Where Temple's bound loses for ¹Σ⁺, ³Σ⁺ and ³Π in two electrons on charges 3/2 and 1/2 at R = 2 bohr

Two electrons move in the continuum around fixed point charges: X(1) and X(2) are a distance R apart, where R = 2. In atomic units Ĥ = h₁ + h₂ + 1/r₁₂, with h = −∇²/2 − (3/2)/r_X(1) − (1/2)/r_X(2). Energies omit the Coulomb energy among the centres, (3/4)/2 = 0.375. The point group is C∞v, of whose rotations about the z axis only multiples of 45° are used to sort the states. In each of the sectors ¹Σ⁺ (totally symmetric), ³Σ⁺ and ³Π (transforming like x), the levels are E₀ ≤ E₁ ≤ …, with each multiplet counted once. How is a trial function's residual spread over kinetic energy, and what does weighting it gain?

Bounds are rounded outwards (lower ones and ρ down, upper ones up), and gaps and percentages come from the printed numbers. Gaps, w and w·m are rounded up, and shares of ‖r‖² down.

Certified lower bounds on the levels of h include −1.3804 (1σ), −0.5765 (2σ), −0.4467 (1π), −0.4036 (3σ), −0.2389 (4σ), −0.2252 (2π) and −0.2064 (3π). Their sums bound the levels of Ĥ, as the repulsion is positive. Bazley's projection, 1/r₁₂ ≥ (Q r₁₂ Q)⁻¹ with Q spanned by the pairs of 43 orbitals, restores part of it:

sector | some low configurations without repulsion | Bazley's E₀ ≥ | Bazley's E₁ ≥
¹Σ⁺ | (1σ)² −2.7608, 1σ 2σ −1.9569, 1σ 3σ −1.7840 | −1.9972 | −1.5456
³Σ⁺ | 1σ 2σ −1.9569, 1σ 3σ −1.7840, 1σ 4σ −1.6193 | −1.5973 | −1.5114
³Π | 1σ 1π −1.8271, 1σ 2π −1.6056, 1σ 3π −1.5868 | −1.5102 | −1.4824

For a normalized ψ of K symmetrized correlated Gaussians, λ = ⟨Ĥ⟩ is an upper bound and r = (Ĥ − λ)ψ is the residual. If λ < ρ ≤ E₁, then (Ĥ − E₀)(Ĥ − ρ) ≥ 0, which gives Temple's E₀ ≥ λ − ‖r‖²/(ρ − λ). Even with half its kinetic energy, h is certified to stay above −2.6. So with T the electrons' kinetic energy and any s > 0, Ĥ + c ≥ (T + s)/2 for c = 5.2 + s/2. Dividing the product by Ĥ + c discounts the residual's short wavelengths, and gives the weighted bound E₀ ≥ λ − μ(ρ + c)/(ρ − λ) for a certified μ ≥ 2⟨r|(T + s)⁻¹|r⟩. Both norms are rounded up far enough to cover the rounding of λ.

Both norms come from m(t) = ⟨r|exp(−tT)|r⟩, in which kinetic energies above about 1/t are damped: ‖r‖² = m(0), and μ must be at least 2∫exp(−st)m(t)dt over t > 0. That integrand is convex, so trapezoids overestimate it, and any μ ≥ Σ w·m will do. The weight w is exp(−st) times the lengths of the intervals beside t, with 2/s for the unbounded one. Each sector's first table has m for several bases, and that sum for the largest, all rounded up. Its second compares some smaller bases' gaps with their error, estimated by the height δ of their λ above the best one.

¹Σ⁺ has ρ = −1.546, s = 2 and c = 6.2:

t | m, K = 16 | m, K = 64 | m, K = 256 | w | w·m
0 | 0.466 | 0.0665 | 0.0163 | 1.00×10⁻⁶ | 1.63×10⁻⁸
1×10⁻⁶ | not computed | not computed | 0.00176 | 5.00×10⁻⁶ | 8.80×10⁻⁹
5×10⁻⁶ | not computed | not computed | 0.000271 | 1.90×10⁻⁵ | 5.15×10⁻⁹
2×10⁻⁵ | not computed | 0.00878 | 7.47×10⁻⁵ | 9.50×10⁻⁵ | 7.10×10⁻⁹
0.0001 | not computed | 0.00352 | 2.49×10⁻⁵ | 0.000480 | 1.20×10⁻⁸
0.0005 | 0.103 | 0.00114 | 9.60×10⁻⁶ | 0.00190 | 1.83×10⁻⁸
0.002 | 0.0377 | 0.000401 | 3.88×10⁻⁶ | 0.00947 | 3.68×10⁻⁸
0.01 | 0.0124 | 0.000122 | 1.18×10⁻⁶ | 0.0471 | 5.56×10⁻⁸
0.05 | 0.00273 | 2.59×10⁻⁵ | 2.55×10⁻⁷ | 0.172 | 4.39×10⁻⁸
0.2 | 0.000532 | 4.54×10⁻⁶ | 4.14×10⁻⁸ | 0.637 | 2.64×10⁻⁸
1 | 6.34×10⁻⁵ | 4.02×10⁻⁷ | 2.67×10⁻⁹ | 0.244 | 6.52×10⁻¹⁰

The sum is at most 2.32×10⁻⁷. With μ = 2.32×10⁻⁷ and λ = −1.97199813 the gap is 2.32×10⁻⁷·4.654/0.42599813 ≤ 0.00000254, against Temple's 0.0163/0.42599813 ≤ 0.0383. So E₀ ∈ [−1.97200067, −1.97199813].

K | λ | δ | ‖r‖² | μ | Temple gap/δ | weighted gap/δ
1 | −1.781 | 0.191 | 2.13 | 0.304 | 47 | 32
2 | −1.915 | 0.0570 | 1.93 | 0.101 | 92 | 22
4 | −1.946 | 0.0260 | 1.37 | 0.0401 | 132 | 18
32 | −1.97189 | 0.000108 | 0.150 | 0.000254 | 3261 | 26

³Σ⁺ has ρ = −1.512, s = 2 and c = 6.2:

t | m, K = 16 | m, K = 64 | m, K = 256 | w | w·m
0 | 0.534 | 0.0874 | 0.0183 | 5.00×10⁻⁶ | 9.15×10⁻⁸
5×10⁻⁶ | not computed | not computed | 0.000881 | 2.00×10⁻⁵ | 1.77×10⁻⁸
2×10⁻⁵ | not computed | not computed | 0.000221 | 9.50×10⁻⁵ | 2.10×10⁻⁸
0.0001 | not computed | 0.00896 | 8.21×10⁻⁵ | 0.000480 | 3.95×10⁻⁸
0.0005 | 0.196 | 0.00279 | 3.51×10⁻⁵ | 0.00190 | 6.67×10⁻⁸
0.002 | 0.0818 | 0.000987 | 1.66×10⁻⁵ | 0.00947 | 1.58×10⁻⁷
0.01 | 0.0254 | 0.000313 | 5.78×10⁻⁶ | 0.0471 | 2.73×10⁻⁷
0.05 | 0.00655 | 8.61×10⁻⁵ | 1.46×10⁻⁶ | 0.172 | 2.52×10⁻⁷
0.2 | 0.00145 | 1.83×10⁻⁵ | 3.04×10⁻⁷ | 0.637 | 1.94×10⁻⁷
1 | 0.000191 | 1.96×10⁻⁶ | 3.03×10⁻⁸ | 0.244 | 7.40×10⁻⁹

The sum is at most 1.13×10⁻⁶. With μ = 1.13×10⁻⁶ and λ = −1.5953056 the gap is 1.13×10⁻⁶·4.688/0.0833056 ≤ 0.0000636, against Temple's 0.0183/0.0833056 ≤ 0.220. So E₀ ∈ [−1.5953692, −1.5953056].

K | λ | δ | ‖r‖² | μ | Temple gap/δ | weighted gap/δ
2 | −1.521 | 0.0743 | 1.56 | 0.0800 | 2333 | 561
4 | −1.562 | 0.0333 | 1.09 | 0.0329 | 655 | 93
8 | −1.584 | 0.0113 | 0.703 | 0.0167 | 864 | 96
16 | −1.5927 | 0.00261 | 0.534 | 0.00472 | 2535 | 105

³Π has ρ = −1.483, s = 2 and c = 6.2 (its Gaussians also reach ³Φ, which Bazley's bound puts above −1.4824):

t | m, K = 16 | m, K = 64 | m, K = 256 | w | w·m
0 | 0.296 | 0.0682 | 0.0271 | 5.00×10⁻⁶ | 1.36×10⁻⁷
5×10⁻⁶ | not computed | not computed | 0.00284 | 2.00×10⁻⁵ | 5.68×10⁻⁸
2×10⁻⁵ | not computed | 0.0124 | 0.000693 | 9.50×10⁻⁵ | 6.59×10⁻⁸
0.0001 | not computed | 0.00314 | 0.000174 | 0.000480 | 8.36×10⁻⁸
0.0005 | 0.0482 | 0.00110 | 5.97×10⁻⁵ | 0.00190 | 1.14×10⁻⁷
0.002 | 0.0159 | 0.000401 | 2.93×10⁻⁵ | 0.00947 | 2.78×10⁻⁷
0.01 | 0.00512 | 0.000112 | 1.13×10⁻⁵ | 0.0471 | 5.33×10⁻⁷
0.05 | 0.00184 | 3.38×10⁻⁵ | 3.09×10⁻⁶ | 0.172 | 5.32×10⁻⁷
0.2 | 0.000483 | 9.53×10⁻⁶ | 7.76×10⁻⁷ | 0.637 | 4.95×10⁻⁷
1 | 7.41×10⁻⁵ | 1.43×10⁻⁶ | 1.01×10⁻⁷ | 0.244 | 2.47×10⁻⁸

The sum is at most 2.32×10⁻⁶. With μ = 2.32×10⁻⁶ and λ = −1.508973 the gap is 2.32×10⁻⁶·4.717/0.025973 ≤ 0.000422, against Temple's 0.0271/0.025973 ≤ 1.05. So E₀ ∈ [−1.509395, −1.508973].

K | λ | δ | ‖r‖² | μ | Temple gap/δ | weighted gap/δ
4 | −1.494 | 0.0150 | 1.01 | 0.0231 | 6121 | 660
8 | −1.5051 | 0.00387 | 0.454 | 0.00521 | 5308 | 287

At most 2.72 m(t) of ‖r‖² can lie at kinetic energies T < 1/t, so the rest lies higher. That share is shown for the largest basis, using a lower bound on its ‖r‖². The table also gives the factors by which the error and the two norms fall as K grows, and the enclosure's width relative to the ionization energy (the ion's ground energy, from a separate trial function, less this level's upper bound: −1.380 + 1.971 = 0.591 for ¹Σ⁺, −1.380 + 1.595 = 0.215 for ³Σ⁺, −1.380 + 1.508 = 0.128 for ³Π).

sector | share of ‖r‖² | K | δ falls by | μ by | ‖r‖² by | width | seconds for the largest basis
¹Σ⁺ | 1 − 2.72·0.00176/0.0162 ≥ 70% at T > 1000000 | 2 → 32 | 528 | 398 | 13 | 0.00043% | 42
³Σ⁺ | 1 − 2.72·0.000881/0.0182 ≥ 86% at T > 200000 | 4 → 16 | 13 | 7.0 | 2.0 | 0.030% | 37
³Π | 1 − 2.72·0.00284/0.0270 ≥ 71% at T > 200000 | 4 → 8 | 3.9 | 4.4 | 2.2 | 0.33% | 47